A donor in a parabolic well and a parallel magnetic field

The confinement has ω_x = 1, and B = 0.5 lies along z. In effective atomic units and without spin, H = ½(p + A)² + ½x² − 1/r, with A = (0, ½x, 0). Enclose E, the lowest level with odd parity under (x, y) → (−x, −y) and even parity under z → −z, in the 3D continuum.

Bounds, including intermediate ones, are rounded outwards (lower ones down, upper ones up). Gaps and percentages come from the printed numbers.

Expanded, H = H₀ − 1/r with H₀ = ½p² + 0.625x² + ½x p_y. Its normal modes have Ω⁴ − 1.25Ω² = 0, or Ω = 0 and 1.118, and motion along z is free. So its spectrum in the sector starts at E₀ ≈ 0.5590.

By the diamagnetic inequality, 0.425(p + A)² − 1/r ≥ −0.5/0.85. The rest of H is at least 0.1972, so E ≥ −0.3911. Giving 0.27p² to the attraction puts its level n = 2 at −0.125/0.54. Then H₀ − 0.27p² has Ω⁴ − 0.575Ω² = 0, or Ω = 0 and 0.7583, so it's at least 0.3791. Together, E ≥ 0.1476. From above, the trial function r e^(−λr) with nℓ, m = 2p, −1 has ⟨H⟩ = 0.5λ² − 0.5λ − 0.25 + 1.875/λ², and λ = 1.5 gives E ≤ 0.9584.

To prove E ≥ ε, show that H − ε has no negative eigenvalue. For a share t of the kinetic energy, write H − ε = [t(p² + λ²)/2 − 1/r] + W. The bracket is diagonal in the Sturmians, which are Coulomb functions with the common exponent λ and ⟨1/r⟩ = 1. Its entries are tλn − 1, with n = radial nodes + ℓ + 1, so only the first few are negative. If W ≥ 0, then W ≥ WP(PWP)⁻¹PW for any projector P (Aronszajn), and with P on a few Sturmians that leaves a finite matrix.

Now P takes all Sturmians with n ≤ N. The upper bound is Rayleigh–Ritz's in the same shells, with its own λ, and both are checked in interval arithmetic.
N | functions | λ | t | lower | upper | gap/binding | seconds, given λ
2 | 2 | 0.9 | 0.53 | 0.16 | 0.70 | 2.4 | 0.03
3 | 4 | 1.2 | 0.34 | 0.20 | 0.62 | 1.9 | 0.03
4 | 10 | 1 | 0.4 | 0.23 | 0.44 | 0.94 | 0.03
6 | 28 | 1.2 | 0.28 | 0.268 | 0.377 | 0.49 | 0.04
8 | 60 | 2 | 0.115 | 0.294 | 0.351 | 0.25 | 0.09
11 | 140 | 2 | 0.106 | 0.315 | 0.341 | 0.12 | 0.2
15 | 336 | 2 | 0.1 | 0.3273 | 0.3353 | 0.036 | 0.4
17 | 480 | 2.5 | 0.066 | 0.3304 | 0.3346 | 0.019 | 1
With E₀ ≈ 0.55902, the binding energy obeys 0.2244 ≤ E₀ − E ≤ 0.2287, and relative gaps use its lower end. The earlier lower bounds fall short of the best upper one by 323% (diamagnetic inequality) and 83% (shared kinetic energy).

Keeping only the lowest angular momenta, at N = 11 and the same λ, with t searched afresh:
max ℓ | its weight in ψ at N = 17 (uncertified) | lower | upper
1 | 0.7748 | 0.16 | 0.59
3 | 0.1626 | 0.238 | 0.421
5 | 0.0441 | 0.279 | 0.370
7 | 0.0130 | 0.300 | 0.350

The best Ritz function's moments (uncertified), with the first trial's in brackets, are ⟨1/r⟩ ≈ 0.412 (0.750), ⟨x²⟩ ≈ 0.484 (1.33), ⟨y²⟩ ≈ 7.63 (1.33), ⟨z²⟩ ≈ 2.91 (0.667) and ⟨L_z⟩ ≈ −0.0262 (−1.00).

Other levels, bounded the same way:
sector | level | lower | upper | level − E ≥ | ≤
even m, even in z | 1 | −0.21657 | −0.21655 | −0.55117 | −0.54695

Varying a factor on the confining frequencies:
factor | E₀ | binding at least | at most
0.3 | 0.2915 | 0.29863 | 0.29885
0.7 | 0.4301 | 0.2410 | 0.2433
1 | 0.5590 | 0.2244 | 0.2287